How a potential on N1 polarizes the rest of 2-pyrimidinone

2-Pyrimidinone, C₄H₄N₂O, is the planar ring NH–C(O)–N–CH–CH–CH, numbered 1 to 6 in that order, with O7 on C2. The ring atoms lie on a circle in the yz plane, with z pointing from its centre to N1 and numbers increasing from +z towards +y, and outside bonds are radial. It has N1–C2 = 1.41, C2–N3 = 1.40, N3–C4 = 1.30, C4–C5 = 1.43, C5–C6 = 1.37, C6–N1 = 1.36, C2–O7 = 1.21, N–H = 1.01 and C–H = 1.09 Å. Ĥ is the Coulomb Hamiltonian of 8 π electrons (42 more are frozen) in 7 orbitals: π₁² π₂² π₃² π₄² of Hartree–Fock (RHF) in cc-pVDZ, and the 3 virtual π combinations closest to the STO-3G space. Its rounded integrals define a finite-basis problem, not the continuum one. Energies are in Eh, with totals counted from E(RHF) = −337.586 Eh. The Fock levels are π₁ −0.624 (34% on N1), π₂ −0.493 (38% on O7), π₃ −0.467 (34% on C4), π₄ −0.335 (34% on C5), π₅ 0.165 (33% on C4), π₆ 0.250 (35% on C2) and π₇ 0.408 (22% on C2). Percentages are uncertified weights of orbitals on atoms and, below, of vectors in excitations i → a of the RHF determinant (only the largest are listed).

ψ is the lowest of 490 ¹A′ states (in Cs), with energy E₀. Let O_b be the number of π electrons on atom b, in Löwdin-orthogonalized projections of the valence STO-3G functions. Adding −εO_a to Ĥ, where a is N1, changes ⟨O_b⟩ by εR_b to first order. Bound R_b, first when b is N3. Bounds are rounded outwards. Widths are taken from the printed bounds; other table entries, intermediate steps and diagnostics use unrounded values.

As an exception, the self-response's ratio to the uncoupled one comes from the printed numbers. Its range is rounded outwards.

R_b = 2⟨f|K⁻¹|g⟩, where K = Ĥ − E₀, and f and g are the parts of O_aψ and O_bψ orthogonal to ψ. An untimed diagonalization, then verified, supplies ψ and the gap in K ⪰ Δ for each symmetry in which f has a part:
symmetry | states | lowest state | Δ | f consists of | ‖f‖ | ‖g‖ | ⟨f, g⟩
¹A′ | 489 | 75% π₄ → π₅ | 0.252 | 23% π₁ → π₅ and 14% π₁ → π₇ | 0.5125 | 0.5853 | −0.0005

For any x and y, with residuals r = f − Kx and s = g − Ky, J = ⟨f, y⟩ + ⟨x, s⟩ is off by ⟨r|K⁻¹|s⟩. As ‖2K⁻¹ − 1/Δ‖ ≤ 1/Δ, R_b lies in 2J + (⟨r, s⟩ ± ‖r‖‖s‖)/Δ (Barnsley–Robinson). With x = y = 0 this is (−0.0005441 ± 0.5125×0.5853)/0.252 ≈ [−1.20, 1.19]. Taking x = f/ω, with f's mean excitation energy ω = 0.501, and y likewise, gives −0.0096 + (−0.001929 ± 0.1670×0.1620)/0.252 ≈ [−0.13, 0.10]. Later rows make J stationary in larger spaces: the span of O_cψ over all atoms c, or excitations of the determinant. Widths are relative to the uncertified R_b = −0.0500.
x and y | dimension | ms | 2J | centre shift | ± | R_b | relative width | R_a
x = y = 0 | 0 | 2 | 0 | −0.002 | 1.19 | [−1.20, 1.19] | 4780% | [0.00, 2.09]
x ∝ f, y ∝ g | 1 | 3 | −0.01 | −0.008 | 0.107 | [−0.13, 0.10] | 460% | [1.04, 1.27]
span of all O_cψ | 6 | 3 | −0.021 | −0.008 | 0.098 | [−0.13, 0.07] | 400% | [1.06, 1.28]
singles | 12 | 4 | −0.013 | −0.041 | 0.599 | [−0.66, 0.55] | 2420% | [0.83, 2.11]
up to doubles | 90 | 6 | −0.034 | −0.031 | 0.411 | [−0.48, 0.35] | 1660% | [1.00, 1.82]
up to triples | 254 | 6 | −0.047 | −0.01 | 0.055 | [−0.12, 0.00] | 240% | [1.14, 1.30]
up to quadruples | 419 | 13 | −0.05 | −0.0004 | 0.0124 | [−0.063, −0.037] | 52% | [1.166, 1.196]
up to quintuples | 479 | 15 | −0.05 | −0.00022 | 0.00074 | [−0.0510, −0.0494] | 3.2% | [1.1691, 1.1717]

The 6 vectors made from the correlated ψ give an interval 4.2 times narrower than the 90 excitations of the determinant.

For all atoms, beside the uncertified sum over uncoupled RHF orbitals:
b | bonds from N1 | ⟨f, g⟩ | uncoupled | x ∝ f, y ∝ g | span of all O_cψ | up to quintuples | first of all the trial spaces to fix the sign
N1 | 0 | 0.2626 | 0.787 | [1.04, 1.27] | [1.06, 1.28] | [1.1691, 1.1717] | x ∝ f, y ∝ g
C2 | 1 | −0.0922 | −0.177 | [−0.46, −0.25] | [−0.45, −0.26] | [−0.3508, −0.3483] | x ∝ f, y ∝ g
C6 | 1 | −0.1100 | −0.245 | [−0.47, −0.26] | [−0.44, −0.26] | [−0.3316, −0.3298] | x ∝ f, y ∝ g
N3 | 2 | −0.0005 | −0.018 | [−0.13, 0.10] | [−0.13, 0.07] | [−0.0510, −0.0494] | up to quadruples
C5 | 2 | −0.0156 | −0.122 | [−0.18, 0.03] | [−0.17, 0.02] | [−0.0889, −0.0875] | up to triples
O7 | 2 | −0.0333 | −0.139 | [−0.34, −0.12] | [−0.34, −0.17] | [−0.2612, −0.2580] | x ∝ f, y ∝ g
C4 | 3 | −0.0109 | −0.087 | [−0.20, 0.00] | [−0.19, −0.01] | [−0.0928, −0.0914] | span of all O_cψ

Alternation of the sign with the number of bonds provably fails at N3, C5 and O7. By the best bounds on R_a, the self-response is 1.48 to 1.49 times the uncoupled one.